Local-energy lower bounds in the Pᵉ sector of charges −1, −2, +3 with masses 4, 1, ∞

Particles 1, 2 and 3 have charges −1, −2, +3 and masses 4, 1, ∞, and move in continuous space. With ħ = 1,
H = p₁²/8 + p₂²/2 − 3/r₁ − 6/r₂ + 2/r₁₂,
where r₁ and r₂ are measured from particle 3.
The Pᵉ sector has L = 1 and even parity. It has no s orbitals, so its continuum starts at E∞ = −4.5, the 2p energy of the pair (1, 3). The pair (2, 3) has the same energy. Bound the bottom E₁ of its spectrum from below without knowing any higher level, with gaps relative to the binding energy B = E∞ − E₁.

Bounds and the final range are rounded outwards (lower ends down, upper ends up). Gaps come from the printed numbers.

Barta's inequality. Every function of the sector with L_z = 1 is A times a function of r₁, r₂, r₁₂, with wⱼ = xⱼ + iyⱼ and A = w₁z₂ − z₁w₂. Take φ = N exp(−S) with N = A, which needn't be normalizable. Writing ψ = φf gives ⟨H⟩ = ∫ |φ|² Σᵢ|∇ᵢf|²/(2mᵢ) + ⟨Hφ/φ⟩, so E₁ is at least the infimum of the local energy Hφ/φ = V + Σᵢ(ΔᵢS − |∇ᵢS|² + 2∇ᵢS·∇ᵢN/N)/(2mᵢ), as the kinetic energy annihilates N. The poles of the potential V cancel if S's slope in each distance is exactly that pair's reduced mass times its attraction, divided by 1 plus the order of N's zero where that pair meets, here 4 × 3/2, 1 × 6/2 and −0.8 × 2/2. That gives S₀ = 6r₁ + 3r₂ − 0.8r₁₂ and, with θᵢ the angle at particle i,
Hφ/φ = −9.4 + 1.2 cos θ₁ + 2.4 cos θ₂.
This is least on a straight line, since a stationary triangle would need all three cosines' coefficients to share a strict sign. With particle 1, 2 or 3 in the middle it is −8.2, −10.6 or −5.8, so E₁ ≥ −10.6. Dropping the repulsion gives −9, which is better. From above, 126 Hylleraas terms give E₁ ≤ −6.7443, which sets the scale B ≈ 2.244.

Cubic corrections. Take S = S₀ + P/(ℓ² + r₁² + r₂²) with ℓ = 2, where the cubic P leaves those slopes unchanged wherever two particles meet. Hφ/φ is concave in P, so the best P solves a convex problem. Its terms were dropped one at a time, always the one least missed on a sample of triangles. The table admits them in the reverse order, and gives the best bound so far:
term added | E₁ ≥ | gap/B
r₁(r₂² − r₁₂²) | −10.6 | 1.7
r₁₂² | −9.71 | 1.3
r₂³ | −9.02 | 1.0
r₁³ | −8.71 | 0.88
r₁₂³ | −8.25 | 0.67
r₂(r₁² − r₁₂²) | −7.96 | 0.54
[r₁r₂(r₁ + r₂ − r₁₂) + r₁₂(r₁² + r₂²)/2] | −7.729 | 0.44
r₂² | −7.633 | 0.40
r₁₂(r₁² − r₂²) | −7.473 | 0.32
r₁² | −7.464 | 0.32
With all the terms, ℓ = 0.3 gives −7.79, ℓ = 0.7 gives −7.604 and ℓ = 6 gives −8.22.

Certificates. Clearing denominators turns Hφ/φ − E into a polynomial of degree 11, and its Bernstein coefficients are checked to be nonnegative on boxes of size and shape that cover all triangles, however large. With P's coefficients rounded, which can cost a little,
P = 1.1r₁₂² − 0.38r₂³ − 0.28r₁(r₂² − r₁₂²) proves E₁ ≥ −9.05;
P = 1.8r₁₂² − 1.9r₁³ − 0.93r₂³ − 0.37r₁₂³ − 0.72r₁(r₂² − r₁₂²) proves E₁ ≥ −8.3;
P = 1.47r₂² + 1.09r₁₂² − 2.91r₁³ − 1.92r₂³ − 0.829r₁₂³ − 0.681r₁(r₂² − r₁₂²) − 1.57r₂(r₁² − r₁₂²) + 0.961r₁₂(r₁² − r₂²) + 1.12[r₁r₂(r₁ + r₂ − r₁₂) + r₁₂(r₁² + r₂²)/2] proves E₁ ≥ −7.474. On a few triangles, the local energy of S₀ compares as follows with that for the last P, whose three parts use the unrounded slopes:
r₁, r₂, r₁₂ | Hφ/φ for S₀ | S's three slopes | V | terms linear in S | quadratic term | Hφ/φ
0.7, 1.4, 0.7 | −8.20 | 5.52, 2.06, −0.348 | −5.71 | 5.11 | −5.77 | −6.37
0.7, 1.4, 1.4 | −7.00 | 5.65, 2.02, −0.0979 | −7.14 | 6.08 | −5.83 | −6.89
0.7, 3.5, 2.8 | −8.20 | 6.18, 0.761, −0.0153 | −5.286 | 4.723 | −5.069 | −5.632
0.7, 3.5, 4.2 | −5.80 | 6.34, 0.973, −0.290 | −5.524 | 4.818 | −4.813 | −5.519
1.4, 0.7, 0.7 | −10.60 | 4.06, 2.96, −0.0453 | −7.86 | 9.87 | −6.54 | −4.53
1.4, 2.1, 2.8 | −6.48 | 5.33, 1.64, 0.00310 | −4.29 | 2.83 | −4.90 | −6.36
2.8, 3.5, 0.7 | −8.20 | 4.36, 2.07, −0.522 | 0.07 | −0.19 | −4.18 | −4.30
3.5, 1.4, 2.8 | −9.04 | 3.12, 3.04, 0.552 | −4.43 | 5.07 | −5.90 | −5.26

What holds the cubic bound down at ℓ = 2. The dual optimum (uncertified) is a distribution over the triangles where Hφ/φ is least. Each row merges nearby triangles and shows the heaviest:
weight | r₁, r₂, r₁₂
45% | 0.78, 1.02, 1.61
30% | 0.075, 0.976, 0.901 (flat)
7% | infinitely large, as 0.94 : 0.26 : 1.00
6% | 0.320, 0.320, ≈ 0 (flat)
5% | infinitely large, as 1.00 : ≈ 0 : 1.00 (flat)
3% | infinitely large, as 1.00 : 1.00 : ≈ 0 (flat)
4% | all others

Higher degrees. Take S = S₀ + P/(ℓ² + r₁² + r₂²)ⁿ, with P of degree 2n + 1 and ℓ from a coarse scan:
n | coefficients | ℓ | E₁ ≥ | gap/B | seconds
1 | 10 | 2 | −7.464 | 0.32 | 1
2 | 40 | 1 | −6.8301 | 0.038 | 7
3 | 98 | 0.7 | −6.7558 | 0.0051 | 50
So −6.7558 ≤ E₁ ≤ −6.7443. The binding energy lies between 2.2443 and 2.2558.